Sturmian bounds for H₅⁴⁺ as a piece of the square lattice

Nuclei 1–5, each of charge 1, are fixed in the xy plane at (0,0), (0,1), (1,1), (2,0) and (2,1), in units of 4. An electron in ℝ³, at distances r₁, …, r₅ from them, has H = −½Δ − 1/r₁ − … − 1/r₅ in atomic units. We enclose its ground energy E.

Bounds are rounded outwards (lower ones down, upper ones up), and the ratios Mv/v up for E's lower bound and down for its upper one. Gaps and percentages of −E come from the printed bounds.

The point group C₂v makes the sites within {1,4} and {2,5} equivalent. The table gives the distances Rᵢⱼ, the potential of the other charges Zⱼ, and ⟨H⟩ (rounded up) in each nucleus's own 1s orbital. Distances, overlaps and matrices are shown rounded, but used unrounded.
site | to 1 | to 2 | to 3 | to 4 | to 5 | Σ Zⱼ/Rᵢⱼ | 1s energy
1 | 0 | 4 | 5.66 | 8 | 8.94 | 0.664 | −1.16
2 | 4 | 0 | 4 | 8.94 | 8 | 0.737 | −1.23
3 | 5.66 | 4 | 0 | 5.66 | 4 | 0.854 | −1.35
Site 3 gives E ≤ −1.35, and merging all 5 units of charge gives E ≥ −12.5.

In the inner product of −½Δ + k²/2, k/rᵢ = Σₙ Pᵢₙ/n, where Pᵢₙ projects on the n² Sturmians of shell n about site i (hydrogen orbitals, all with exponent k). So H ≥ −k²/2 exactly when K = Σ ZᵢPᵢₙ/n is at most k (Birman–Schwinger). Past shell N, replacing 1/n by 1/(N+1) raises K and gives a lower bound on E, while replacing it by 0 gives an upper bound. As Σₙ Pᵢₙ = 1, either leaves a finite matrix.

For N = 1, K ≤ 2.5 + ½Σ ZᵢPᵢ₁, and that sum's nonzero eigenvalues are those of Mᵢⱼ = S(Rᵢⱼ)Zⱼ, with the overlap S(R) = (1+kR)e^(−kR). For a positive v, the top one lies between the least and greatest (Mv)ᵢ/vᵢ (Collatz–Wielandt). At k = 3.05, S(4) = 6.6×10⁻⁵ and the rest are under 0.0005. With v = 1 the greatest ratio is 1.001. So K ≤ 2.5 + 1.001/2 ≤ 3.05, and E ≥ −4.65125.
For the upper bound, K ≥ Σ ZᵢPᵢ₁. At k = 1.1, S(4) = 0.066, S(5.66) = 0.014, S(8) = 0.0015 and S(8.94) = 0.00058. Here are M, with its columns summed over equivalent sites, and a v:
M | 1,4 | 2,5 | 3 | v | Mv/v
1 | 1.001 | 0.067 | 0.014 | 1 | 1.163
2 | 0.067 | 1.001 | 0.066 | 2 | 1.101
3 | 0.029 | 0.133 | 1 | 2 | 1.146
So K reaches 1.101 ≥ 1.1, and E ≤ −0.605.

More shells, with k tuned, give these bounds in interval arithmetic. Only functions invariant under C₂v are needed, as the ground state is positive.
N | functions | tail 5/(N+1) | lower | upper | gap/(−E) | time
1 | 3 | 5/2 | −4.51 | −0.62 | 284% | 20 ms
2 | 11 | 5/3 | −2.73 | −0.73 | 146% | 20 ms
3 | 27 | 5/4 | −2.02 | −0.90 | 82% | 10 ms
4 | 53 | 1 | −1.68 | −1.05 | 46% | 20 ms
6 | 146 | 5/7 | −1.46 | −1.27 | 14% | 40 ms
8 | 310 | 5/9 | −1.406 | −1.341 | 4.7% | 90 ms
12 | 931 | 5/13 | −1.387 | −1.366 | 1.5% | 0.8 s
15 | 1732 | 5/16 | −1.383 | −1.371 | 0.88% | 3.2 s
From N = 8 to 15 the gap falls like N^−2.7. The upper bound passes site 3's −1.35 by N = 12. An uncertified Ritz calculation in 251 Gaussians gives −1.378.

A cut only misprices the weight beyond it. Here, uncertified, are the N = 15 trial state's weights ⟨Pᵢₙ⟩ in percent, the Gaussians' ⟨1/rᵢ⟩ = −∂E/∂Zᵢ, and the same derivative of the N = 2 lower bound.
site | n=1 | 2 | 3 | 4 | 5 | 6 | 7 | 8 | n>8 | ⟨1/rᵢ⟩ | at N=2
1 | 0.7 | 1.1 | 3.8 | 10.6 | 19.3 | 22.6 | 17.0 | 8.0 | 16.9 | 0.190 | 0.908
2 | 6.1 | 6.2 | 12.0 | 22.1 | 24.0 | 13.1 | 5.0 | 2.7 | 8.8 | 0.300 | 1.16
3 | 61.0 | 20.7 | 7.0 | 5.1 | 3.4 | 0.7 | 0.8 | 0.2 | 1.1 | 0.834 | 1.30
So ⟨−½Δ⟩ ≈ −1.378 + 2×0.190 + 2×0.300 + 0.834 ≈ 0.44. Cutting only some sites from 8 shells to 2 drops the lower bound from −1.406 to −1.952 for {1,4} (40% of −E), −1.837 for {2,5} (31%) and −1.521 for {3} (8.4%).

Multiplying every length by t, at N = 8, with the nuclear repulsion U ≥ 1.827/t:
t | E | gap/(−E) | E + U at least
0.25 | [−3.7524, −3.7432] | 0.25% | 3.55
0.5 | [−2.290, −2.270] | 0.88% | 1.36
0.75 | [−1.706, −1.668] | 2.3% | 0.730
1 | [−1.406, −1.341] | 4.8% | 0.421
1.25 | [−1.25, −1.13] | 11% | 0.211
1.5 | [−1.15, −0.98] | 17% | 0.0680
2 | [−1.07, −0.77] | 39% | −0.157